The spectral gap from a supersymmetric partner

(a) On the line let W = x³ − x/4 and H₋ = −d²/dx² + W² − W′. Its gap Δ is the slowest relaxation rate of the diffusion dX = −2W(X)dt + √2·dB. Bound Δ.
(b) As in (a), with W = x³ − 3x/2.
(c) As in (a), with W = x³ − 2x.

Bounds are rounded outwards (lower ones down, upper ones up). Percentages come from the rounded numbers as printed.

(a) With Q = d/dx + W, H₋ = Q†Q annihilates the normalizable exp(−∫W). QQ† has the same spectrum without that zero, so Δ is the lowest level of H = QQ† = −d²/dx² + V, with V = W² + W′. V and its ground state are even, so only x > 0 is written. For x > 0, V = x⁶ − x⁴/2 + 49x²/16 − 1/4.

The Bakry–Émery bound Δ ≥ inf 2W′ says nothing, as 2W′ = 6x² − 1/2 gets down to about −0.50.

For real w(x), integrating ‖ψ′ + wψ‖² by parts gives H = A†A + U, with A = d/dx + w and U = V + w′ − w² (w(0) = 0 leaves no boundary term). As A†A ≥ 0, Δ ≥ inf U, and a number lies under U if the difference can be written with no negative term.

With w = ax, U = x⁶ − x⁴/2 + (49/16 − a²)x² + a − 1/4, and inf U is largest near a = 1.74. For w = 7x/4,
  w′ = 7/4 and w² = 49x²/16
  U = x⁶ − x⁴/2 + 3/2
  U − 40/27 = x⁶ − x⁴/2 + 1/54 = (x² − 1/3)²(x² + 1/6) ≥ 0
so Δ ≥ 40/27 > 1.481.

With w = bx³ + ax, U = (1 − b²)x⁶ − (2ab + 1/2)x⁴ + (−a² + 3b + 49/16)x² + a − 1/4, and inf U is largest near a = 1.81 and b = 0.250. For w = x³/4 + 29x/16,
  w′ = 3x²/4 + 29/16 and w² = x⁶/16 + 29x⁴/32 + 841x²/256
  U = 15x⁶/16 − 45x⁴/32 + 135x²/256 + 25/16
  U − 25/16 = 15x⁶/16 − 45x⁴/32 + 135x²/256 = (15/16)x²(x² − 3/4)² ≥ 0
so Δ ≥ 25/16 > 1.562.

No orthogonality is needed for an upper bound on the partner. Take ψ = (1 + 2x²/3)φ with φ = e^(−3x²/2), so that ψ′/φ = −2x³ − 5x/3. Averaging over the normalized φ², ⟨xⁿ⁺²⟩/⟨xⁿ⟩ = (n + 1)/6, so ⟨x²⟩ = 1/6, ⟨x⁴⟩ = 1/12, ⟨x⁶⟩ = 5/72, ⟨x⁸⟩ = 35/432 and ⟨x¹⁰⟩ = 35/288. Then
  norm = ⟨4x⁴/9 + 4x²/3 + 1⟩ = 1/27 + 2/9 + 1 = 34/27
  kinetic = ⟨4x⁶ + 20x⁴/3 + 25x²/9⟩ = 5/18 + 5/9 + 25/54 = 35/27
  potential = ⟨4x¹⁰/9 + 10x⁸/9 + 61x⁶/36 + 125x⁴/36 + 131x²/48 − 1/4⟩ = 35/648 + 175/1944 + 305/2592 + 125/432 + 131/288 − 1/4 = 2939/3888
and Δ ≤ (35/27 + 2939/3888)/(34/27) = 7979/4896 < 1.630.

So 1.562 ≤ Δ ≤ 1.630, a gap of 4.2% of Δ itself. Numerically (uncertified) Δ ≈ 1.6246. On the same scale the lower bounds 1.481 and 1.562 miss it by 8.8% and 3.9%, and the upper by 0.33%.

(b) For x > 0, V = x⁶ − 3x⁴ + 21x²/4 − 3/2.

The Bakry–Émery bound Δ ≥ inf 2W′ says nothing, as 2W′ = 6x² − 3 gets down to about −3.0.

With w = ax, U = x⁶ − 3x⁴ + (21/4 − a²)x² + a − 3/2, and inf U is largest near a = 1.73. For w = 17x/10,
  w′ = 17/10 and w² = 289x²/100
  U = x⁶ − 3x⁴ + 59x²/25 + 1/5
  U − 1/5 = x⁶ − 3x⁴ + 59x²/25 = x²(x² − 3/2)² + 11x²/100 ≥ 0
so Δ ≥ 1/5 = 0.2.

With w = bx² + ax, U = x⁶ − (b² + 3)x⁴ − 2abx³ + (21/4 − a²)x² + 2bx + a − 3/2, and inf U is largest near a = 1.99 and b = −0.384. For w = 59x/30 − 11x²/30,
  w′ = 59/30 − 11x/15 and w² = 121x⁴/900 − 649x³/450 + 3481x²/900
  U = x⁶ − 2821x⁴/900 + 649x³/450 + 311x²/225 − 11x/15 + 7/15
  U − 37/100 = (x − 1/4)²[(x − 21/20)²(x² + 16025x/6174 + 3275/2352) + 137x³/30870 + 1553x²/176400] + 293x/7680 + 221/307200 ≥ 0
so Δ ≥ 37/100 = 0.37.

The state ψ = e^(−ax²/2) has ⟨xⁿ⁺²⟩/⟨xⁿ⟩ = (n + 1)/(2a), and kinetic energy a/2. So ⟨H⟩ = a/2 + 15/(8a³) − 9/(4a²) + 21/(8a) − 3/2, which has a minimum near a = 1.90, and a = 2 gives Δ ≤ 1 + 15/64 − 9/16 + 21/16 − 3/2 = 31/64 < 0.485.

So 0.370 ≤ Δ ≤ 0.485, a gap of 24% of Δ itself. Numerically (uncertified) Δ ≈ 0.4746. On the same scale the lower bounds 0.200 and 0.370 miss it by 58% and 22%, and the upper by 2.2%.

(c) For x > 0, V = x⁶ − 4x⁴ + 7x² − 2.

The Bakry–Émery bound Δ ≥ inf 2W′ says nothing, as 2W′ = 6x² − 4 gets down to about −4.0.

With w = bx² + ax, U = x⁶ − (b² + 4)x⁴ − 2abx³ + (7 − a²)x² + 2bx + a − 2, and inf U is largest near a = 2.34 and b = −0.673. For w = 47x/20 − 7x²/10,
  w′ = 47/20 − 7x/5 and w² = 49x⁴/100 − 329x³/100 + 2209x²/400
  U = x⁶ − 449x⁴/100 + 329x³/100 + 591x²/400 − 7x/5 + 7/20
  U − 1/10 = (x − 1/3)²[(x − 7/6)²(x² + 3x + 217/450) + (x − 377/300)² + 11/33750] + 667x/16200 + 457/291600 ≥ 0
so Δ ≥ 1/10 = 0.1.

The state ψ = e^(−ax²/2) has ⟨xⁿ⁺²⟩/⟨xⁿ⟩ = (n + 1)/(2a), and kinetic energy a/2. So ⟨H⟩ = a/2 + 15/(8a³) − 3/a² + 7/(2a) − 2, which has a minimum near a = 1.95, and a = 2 gives Δ ≤ 1 + 15/64 − 3/4 + 7/4 − 2 = 15/64 < 0.235.

So 0.100 ≤ Δ ≤ 0.235, a gap of 59% of Δ itself. Numerically (uncertified) Δ ≈ 0.2273. On the same scale the lower bound misses it by 56%, and the upper by 3.4%.